Stability against breakup of charges (+3, −2, +2, −2, −1) of masses (10, 10, 5, 5, 1)

Five point charges move in continuous three-dimensional space, with H = Σ pᵢ²/2mᵢ + Σᵢ<ⱼ qᵢqⱼ/rᵢⱼ and ħ = 1. Particles 1 to 5 have charges +3, −2, +2, −2, −1 and masses 10, 10, 5, 5, 1. E is the bottom of the spectrum, at zero total momentum. Labels such as 12 name groups of particles. Is there a bound state, and by how much?

All bounds are rounded outwards (lower ones down, upper ones up), with T rounded up. Percentages come from the printed numbers and, except the first trial function's, are rounded down.

By the HVZ theorem the continuum starts at the lowest breakup into two fragments. A trial energy proves binding only against lower bounds on those. A fragment with no attraction counts as 0, and a pair with attraction −g/r and ν = 1/mᵢ + 1/mⱼ has −g²/(2ν). Triples are bounded below by a verified local energy (Barta) or by their pairs, and quadruples by a splitting into triples. Upper bounds come from Gaussians or from their own breakups. Rounded outwards:
12: g = 6, ν = 0.2, energy −90
14: g = 6, ν = 0.3, energy −60
15: g = 3, ν = 1.1, energy [−4.091, −4.090]
23: g = 4, ν = 0.3, energy [−26.667, −26.666]
34: g = 4, ν = 0.4, energy −20
35: g = 2, ν = 1.2, energy [−1.667, −1.666]
123: [−90.150, −90.000], not shown to be below its pair 12
124: [−101.865, −101.649], at least 12% below its pair 12
125: [−90.655, −90.477], at least 0.53% below its pair 12
134: [−60.085, −60.000], not shown to be below its pair 14
135: [−4.101, −4.090], not shown to be below its pair 15
145: [−60.587, −60.474], at least 0.79% below its pair 14
234: [−26.762, −26.666], not shown to be below its pair 23
235: [−26.715, −26.666], not shown to be below its pair 23
345: [−20.033, −20.000], not shown to be below its pair 34
1234: [−117.481, −111.429]
1235: [−91.820, −91.666]
1245: [−103.165, −101.649]
1345: [−61.752, −61.666]
2345: [−26.764, −26.666]

The breakups are:
fragments | their charges | energy
1234 + 5 | +1, −1 | [−117.481, −111.429]
125 + 34 | 0, 0 | [−110.655, −110.477]
345 + 12 | −1, +1 | [−110.033, −110.000]
124 + 35 | −1, +1 | [−103.532, −103.315]
1245 + 3 | −2, +2 | [−103.165, −101.649]
1235 + 4 | +2, −2 | [−91.820, −91.666]
123 + 45 | +3, −3 | [−90.150, −90.000]
145 + 23 | 0, 0 | [−87.254, −87.140]
235 + 14 | −1, +1 | [−86.715, −86.666]
1345 + 2 | +2, −2 | [−61.752, −61.666]
134 + 25 | +3, −3 | [−60.085, −60.000]
234 + 15 | −2, +2 | [−30.853, −30.756]
2345 + 1 | −3, +3 | [−26.764, −26.666]
135 + 24 | +4, −4 | [−4.101, −4.090]
245 + 13 | −5, +5 | 0
The lowest is 1234 + 5. If the lowest breakup has oppositely charged fragments, their 1/r tail binds them. So it's enough to get below the breakups whose fragments aren't oppositely charged, which lie at or above −110.655 (125 + 34). The fragments 1234 + 5 already do, so the system is bound whatever a trial function gives.

A first trial function is exp(−Σ aᵢⱼrᵢⱼ²), with a₁₂ = 250, a₁₄ = 0.76, a₁₅ = 0.21, a₂₃ = 0.34, a₃₄ = 28, a₃₅ = 0.026 and the rest zero. Its kinetic energy is (3/2)Σaν ≈ (3/2)(250 × 0.2 + 0.76 × 0.3 + 0.21 × 1.1 + 0.34 × 0.3 + 28 × 0.4 + 0.026 × 1.2) ≈ 92.7. Each ⟨1/r⟩ is √(8/(πΩ)), where Ω is the pair's resistance in a network of conductances aᵢⱼ: Ω₁₂ = 0.003996, Ω₁₃ = 0.9070, Ω₁₄ = 0.8944, Ω₁₅ = 4.248, Ω₂₃ = 0.9085, Ω₂₄ = 0.8960, Ω₂₅ = 4.252, Ω₃₄ = 0.03540, Ω₃₅ = 4.955, Ω₄₅ = 4.948. The potential energy is −6 × 25.24 + 6 × 1.676 − 6 × 1.687 − 3 × 0.7742 − 4 × 1.674 + 4 × 1.686 + 2 × 0.7739 − 4 × 8.481 − 2 × 0.7169 + 2 × 0.7174 ≈ −186.2. The total, about −93.5, is 20% short of −117.481.

Sums of such Gaussians, with every aᵢⱼ locally optimized as a random search adds terms, under a growing cap on their widths, give in ball arithmetic the upper bounds U. Margins are relative, and rounded down.
Gaussians | U | margin below −117.481 | below −111.429 (no proof) | seconds
1 | −93.7 | −20.3% | −16.0% | 0.1
4 | −108.8 | −7.39% | −2.36% | 0.4
12 | −110.3 | −6.12% | −1.02% | 1.3
35 | −110.459 | −5.98% | −0.871% | 2.9
100 | −110.476 | −5.97% | −0.856% | 6.5
300 | −111.916 | −4.74% | 0.437% | 29

The system is bound, as argued above. But U doesn't get below −117.481, so no least binding energy is proved. A separate splitting of H into triples gives E ≥ −119.97, so the binding energy is at most 8.55.

In the last trial state (⟨1/r⟩ is rounded so as to raise the energy, and ⟨r⟩ is uncertified):
pairs | qᵢqⱼ | ⟨1/r⟩ | ⟨r⟩ | ⟨r⟩ of the pair alone
12 | −6 | 28.554 | 0.0538 | 0.0500
13 | +6 | 5.3640 | 0.248 | –
14 | −6 | 9.6782 | 0.184 | 0.0750
15 | −3 | 0.95310 | 1.51 | 0.550
23 | −4 | 5.7176 | 0.246 | 0.113
24 | +4 | 7.9374 | 0.192 | –
25 | +2 | 0.95242 | 1.51 | –
34 | −4 | 8.6319 | 0.177 | 0.150
35 | −2 | 0.95103 | 1.52 | 0.900
45 | +2 | 0.94097 | 1.52 | –
Its potential energy is thus V ≤ −223.83, and its kinetic energy is found to be T ≤ 450.60/m₁ + 418.68/m₂ + 41.324/m₃ + 81.284/m₄ + 0.46917/m₅. For other masses the same state, best dilated, gives E ≤ −V²/(4T). That proves binding if it's below each breakup whose fragments don't have opposite charges, since a 1/r tail binds any that do. For a fragment of three or more, lighter particles keep the lower bound, and ones f times as heavy at worst multiply it by f. For example:
change | T | E ≤ | those breakups ≥ | verdict
m₁ × 0.8 | 123.19 | −101.67 | −110.66 (125 + 34) | undecided
m₁ × 1.25 | 102.91 | −121.70 | −133.32 (125 + 34) | undecided
m₂ × 0.8 | 122.39 | −102.33 | −110.66 (125 + 34) | undecided
m₂ × 1.25 | 103.55 | −120.95 | −133.32 (125 + 34) | undecided
m₃ × 0.8 | 113.99 | −109.87 | −108.44 (125 + 34) | bound
m₃ × 1.25 | 110.27 | −113.58 | −112.88 (125 + 34) | bound
m₄ × 0.8 | 115.99 | −107.98 | −108.44 (125 + 34) | undecided
m₄ × 1.25 | 108.67 | −115.25 | −112.88 (125 + 34) | bound